Bazley's bounds for two particles on a sphere around a magnetic monopole, with Lorentzian repulsion

Two charged particles on a sphere that is pierced evenly by three flux quanta have H = ½(π₁² + π₂²) + V, with V = 10/(0.25 + r²) along the chord r, for unit radius. The π are kinetic momenta, every Landau level is kept, and there is no Zeeman term. E is the lowest level with total angular momentum 0, whose states are spatially antisymmetric.

Bounds are rounded outwards (lower ones down, upper ones up). Gaps come from the printed numbers.

Write the state as f(r) times the free state in the lowest Landau level. On f, H = 3/2 + K + V, and means ⟨…⟩ have the weight r⁷ on [0, 2]. Here Krᵏ = ¼k(k + 8) rᵏ − k(k + 6) rᵏ⁻², so Kr² = −16 + 5r² and Kr⁴ = −40r² + 12r⁴. ⟨Krᵏ⟩ = 0 gives ⟨r²⟩ = 16/5, ⟨r⁴⟩ = 32/3, ⟨r⁶⟩ = 256/7, ⟨r⁸⟩ = 128 and ⟨r¹⁰⟩ = 4096/9.

K has eigenfunctions f₀ = 1, f₁ = 1 − (5/16)r² and f₂ = 1 − (3/4)r² + (21/160)r⁴, at 0, 5 and 12, and ⟨f₁²⟩ = ⟨1 − (5/8)r² + (25/256)r⁴⟩ = 1 − 2 + 25/24 = 1/24 and ⟨f₂²⟩ = ⟨1 − (3/2)r² + (33/40)r⁴ − (63/320)r⁶ + (441/25600)r⁸⟩ = 1 − 24/5 + 44/5 − 36/5 + 441/200 = 1/200. If P projects on the first n, Schwarz's inequality gives Bazley's V ≥ P(PV⁻¹P)⁻¹P. K plus this smaller operator is an n × n matrix with all other levels untouched, so its levels are lower bounds. V⁻¹ = (0.25 + r²)/10 needs
⟨f₀|0.25 + r²|f₀⟩ = ⟨1/4 + r²⟩ = 1/4 + 16/5 = 69/20
⟨f₀|0.25 + r²|f₁⟩ = ⟨1/4 + (59/64)r² − (5/16)r⁴⟩ = 1/4 + 59/20 − 10/3 = −2/15
⟨f₁|0.25 + r²|f₁⟩ = ⟨1/4 + (27/32)r² − (615/1024)r⁴ + (25/256)r⁶⟩ = 1/4 + 27/10 − 205/32 + 25/7 = 129/1120
⟨f₀|0.25 + r²|f₂⟩ = ⟨1/4 + (13/16)r² − (459/640)r⁴ + (21/160)r⁶⟩ = 1/4 + 13/5 − 153/20 + 24/5 = 0
⟨f₁|0.25 + r²|f₂⟩ = ⟨1/4 + (47/64)r² − (1243/1280)r⁴ + (3639/10240)r⁶ − (21/512)r⁸⟩ = 1/4 + 47/20 − 1243/120 + 3639/280 − 21/4 = −1/84
⟨f₂|0.25 + r²|f₂⟩ = ⟨1/4 + (5/8)r² − (207/160)r⁴ + (993/1280)r⁶ − (19719/102400)r⁸ + (441/25600)r¹⁰⟩ = 71/5600.
Normalized, V⁻¹ ≈ [[0.3450, −0.06532, 0], [−0.06532, 0.2764, −0.08248], [0, −0.08248, 0.2536]], which is inverted before rounding.
n = 1 gives the level 10/(69/20) ≈ 2.899 < 5, so E − 3/2 ≥ 2.898.
For n = 2, inverting and adding K gives [[3.0343, 0.7170], [0.7170, 8.7870]], with lowest eigenvalue 5.91065 − √(2.87635² + 0.7170²) ≈ 2.946 < 12, so E − 3/2 ≥ 2.946.
For n = 3, inverting and adding K gives [[3.04965, 0.79808, 0.25959], [0.79808, 9.21525, 1.37109], [0.25959, 1.37109, 16.38963]], with lowest eigenvalue 2.947 < 21, so E − 3/2 ≥ 2.947.

Rayleigh–Ritz in the same functions gives upper bounds. Here are the bounds on E − 3/2, with gaps relative to V's shift of this level, about 2.95.
n | lower | upper | gap
1 | 2.898 | 3.053 | 5.3%
2 | 2.9462 | 2.9484 | 0.075%
4 | 2.947580 | 2.947601 | 0.00071%
8 | 2.947596140 | 2.947596179 | 1.3×10⁻⁶%
16 | 2.94759617506 | 2.94759617508 | 6.8×10⁻¹⁰%
Altogether 4.44759617506 ≤ E ≤ 4.44759617508.